Chiral Rabi model with a Stark term and a cross-Kerr term: bounds on ⟨b†b⟩

A doublet (σz = ±1, σ₊ = σ₋† = |↑⟩⟨↓|) couples to untruncated oscillators a and b. In units of a's quantum,
H = a†a + b†b + σz − 0.25σz a†a + 0.05a†a b†b + (aσ₊ + a†σ₋) + (b†σ₊ + bσ₋).
Enclose ⟨b†b⟩ in the lowest of the states that H connects to |0,0,↓⟩ (no quanta in a, none in b).

Bounds are rounded outwards (lower ones down, upper ones up), and pivots are rounded down. Widths come from the printed numbers.

aσ₊ annihilates |0,0,↓⟩, and b†σ₊ and a†σ₋ alternately generate |0,0,↓⟩, |0,1,↑⟩, |1,1,↓⟩, |1,2,↑⟩, |2,2,↓⟩, …. In this chain d(n) = ⟨n|H|n⟩ and β(n) = ⟨n−1|H|n⟩², counting sites from 0.
|j,j,↓⟩: d(2j) = j + j − 1 + 0.25j + 0.05j² = 0.05j² + 2.25j − 1, β(2j) = j.
|j,j+1,↑⟩: d(2j+1) = j + (j+1) + 1 − 0.25j + 0.05j(j+1) = 0.05j² + 1.8j + 2, β(2j+1) = j+1.
Thus d = −1, 2, 1.3, 3.85, 3.7, 5.8, 6.2, 7.85, … and β = 0, 1, 1, 2, 2, 3, 3, 4, ….

The lowest state is a trial state for H + εb†b, whose lowest level therefore obeys E(ε) ≤ E(0) + ε⟨b†b⟩. So E(0) is needed from above, and E(±ε) from below. The state ψ = (200, −69, 31, −9, 3) has Σψ² = 45812 and Σdψ² = −40000 + 9522 + 1249.3 + 311.85 + 33.3 = −28883.55, and the links subtract 2(13800√1 + 2139√1 + 279√2 + 27√2) ≥ 32743.4, so ⟨H⟩ ≤ (−28883.55 − 32743.4)/45812 ≤ −1.3452. Its own value of b†b, (4761 + 961 + 162 + 18)/45812 ≈ 0.129, is no bound.

For ε = 0.05, d(2j) = 0.05j² + 2.3j − 1 and d(2j+1) = 0.05j² + 1.85j + 2.05. For any weight q > 0, a link can lower the energy by at most qψ(n)² + (β/q)ψ(n−1)², by a completed square. So H ≥ diag R, with R(n) = d(n) − q(n) − β(n+1)/q(n+1) and q(0) = 0. The weights q(2j) = 2j and q(2j+1) = 2(j+1) give
R(2j) = 0.05j² + 2.3j − 1 − 2j − 0.5 = 0.05j² + 0.3j − 1.5,
R(2j+1) = 0.05j² + 1.85j + 2.05 − 2(j+1) − 0.5 = 0.05j² − 0.15j − 0.45.
Beyond site 4, R(n) ≥ R(5) = −0.55 ≥ x = −1.3391, so there the pivots of H − x, eliminated inwards by p(n) = d(n) − x − β(n+1)/p(n+1), are at least q(n). From q(5) = 6, rounding down:
p(4): 5.1391 − 3/6 → 4.6391
p(3): 5.2891 − 2/4.6391 → 4.8579
p(2): 2.6891 − 2/4.8579 → 2.2773
p(1): 3.3891 − 1/2.2773 → 2.9499
p(0): 0.3391 − 1/2.9499 → 0.0001
All are positive, so E(0.05) ≥ −1.3391.

For ε = −0.05, d(2j) = 0.05j² + 2.2j − 1 and d(2j+1) = 0.05j² + 1.75j + 1.95. The same q gives R(2j) = 0.05j² + 0.2j − 1.5 and R(2j+1) = 0.05j² − 0.25j − 0.55. Beyond site 4, R(n) ≥ R(5) = −0.85 ≥ x = −1.3521, and from q(5) = 6:
p(4): 4.9521 − 3/6 → 4.4521
p(3): 5.1021 − 2/4.4521 → 4.6528
p(2): 2.6021 − 2/4.6528 → 2.1722
p(1): 3.3021 − 1/2.1722 → 2.8417
p(0): 0.3521 − 1/2.8417 → 0.0001
So E(−0.05) ≥ −1.3521.

Hence ⟨b†b⟩ ≥ (−1.3391 + 1.3452)/0.05 = 0.122 and ⟨b†b⟩ ≤ (−1.3452 + 1.3521)/0.05 = 0.138. With more digits in the energies, and ⟨b†b⟩ ≈ 0.129 as the scale:
last site kept | ε | lower | upper | width/⟨b†b⟩
2 | ±0.1 | 0.03 | 0.23 | 1.6
2 | ±0.01 | −0.79 | 1.04 | 14
2 | ±0.001 | −9.0 | 9.3 | 142
4 | ±0.1 | 0.123 | 0.136 | 0.10
4 | ±0.01 | 0.120 | 0.138 | 0.14
4 | ±0.001 | 0.04 | 0.21 | 1.3
8 | ±0.1 | 0.123 | 0.135 | 0.093
8 | ±0.01 | 0.1286 | 0.1298 | 0.0093
8 | ±0.001 | 0.12914 | 0.12926 | 9.3e-4

The curvature −E″(0) ≈ 0.11 adds about 0.11|ε| to the width at small ε, while errors in the energies are divided by |ε|. From the row with last site 8 and ε = ±0.001, 0.12914 ≤ ⟨b†b⟩ ≤ 0.12926.